A strict-correlation bound on the ground state of five electrons hopping on 7 sites in a row

A finite lattice model has five spin-½ electrons, at most two per site. The sites are at A 0, B 1, C 2, D 3, E 4, F 5, G 6. The softened Coulomb pair energy 300/√(r² + 9) is rounded to w = 95, 83, 71, 60, 51, 45 at distances r = 1, 2, 3, 4, 5, 6. A pair on one site has w = 100. A uniform field, adding 10 per unit of the first coordinate, gives the rounded site energies v = A 0, B 10, C 20, D 30, E 40, F 50, G 60. With n_i counting the particles on site i, the Hamiltonian is Ĥ = T + Σ v_i n_i + W, where W is the total repulsion and T hops with amplitude −t = −5 along the bonds AB, BC, CD, DE, EF, FG. E₀ is its lowest eigenvalue.

Bounds are rounded outwards (lower ones down, upper ones up). Gaps come from the printed numbers.

The pair energies are
    A   B   C   D   E   F   G
A 100  95  83  71  60  51  45
B     100  95  83  71  60  51
C         100  95  83  71  60
D             100  95  83  71
E                 100  95  83
F                     100  95
G                         100

Upper bounds. Without hopping, the best configuration (list of occupied sites) is AABGG, with repulsion 100 + 95 + 45 + 45 + 95 + 45 + 45 + 51 + 51 + 100 = 672 and site energy 130, so E₀ ≤ 802. A trial vector from diagonalizing 735 states of least |S_z| gives E₀ ≤ 791.284, with ⟨n⟩ = A 1.96, B 0.65, C 0.35, D 0.04, E 0.03, F 0.40, G 1.56 (rounding makes them total 4.99). Gaps are relative to the 10.716 that hopping gains.

Lower bounds. For any potential u, Ĥ = (T + Σ (v_i + u_i) n_i) + (W − Σ u_i n_i). The first part describes free fermions, and is at least the sum of its lowest filled levels, which are rounded down here. The second is classical, and is at least its minimum over the 266 configurations.
1. Take u = 0. The filled levels sum to −2·2.255 + 2·9.765 + 19.989 = 35.009. The classical minimum is 664, at AADGG. So E₀ ≥ 699.009 (gap 861%).
2. Take u = −v, which leaves bare hopping. The filled levels sum to −2·9.239 − 2·7.072 − 3.827 = −36.449. The classical minimum is 672 + 130 = 802, at AABGG. So E₀ ≥ 765.551 (gap 240%).
3. Take the mean field of the trial occupations, Σ_{j≠i} w_ij ⟨n_j⟩ + 50⟨n_i⟩, rounded and shifted: u = (20, 97, 106, 111, 102, 74, 0). The filled levels sum to 2·19.712 + 2·59.609 + 105.993 = 264.635. The classical minimum is 772 − 453 = 319, at BBDFF. So E₀ ≥ 583.635 (gap 1938%).
4. Maximize over u, which is Kohn–Sham theory with the strictly correlated functional, and round: u = (39, 52, 47, 45, 34, 17, 0). The filled levels sum to 2·37.922 + 2·57.005 + 59.145 = 248.999. The classical minimum is 705 − 164 = 541, at AABEG (tied with AABFG, AACGG, AADGG and ABBGG). So E₀ ≥ 789.999 (gap 12%).

Before u is rounded, mixtures of the free ground states and of the classical minima share one density, A 1.94, B 0.65, C 0.36, D 0.05, E 0.05, F 0.49, G 1.46 (uncertified). The determinant of the filled levels is itself a trial state, with energy at most 792.2. The gap of 1.285 has two sources: the trial vector lies 0.329 above step 4's sum of levels and 0.956 above its classical minimum. Eight of the vector's likeliest configurations are
configuration | repulsion W | Σu | W − Σu above its minimum | probability
AABGG | 672 | 130 | 1 | 0.333
AABFG | 688 | 147 | 0 | 0.216
AACGG | 666 | 125 | 0 | 0.208
AACFG | 684 | 142 | 1 | 0.112
AADGG | 664 | 123 | 0 | 0.022
AABEG | 705 | 164 | 0 | 0.018
AABFF | 714 | 164 | 9 | 0.016
ABBGG | 684 | 143 | 0 | 0.015

Changing the hopping, with u optimized anew and each gap relative to that hopping's gain:
t | E₀ ≥, with u = 0 | E₀ ≥, best u | E₀ ≤ | gap
2 | 703.2 | 799.651 | 799.764 | 5.1%
5 | 699.0 | 789.999 | 791.284 | 12%
20 | 634.9 | 711.82 | 718.47 | 8.0%
50 | 435.5 | 515.09 | 525.94 | 3.9%
200 | −647.4 | −558.30 | −544.85 | 1.0%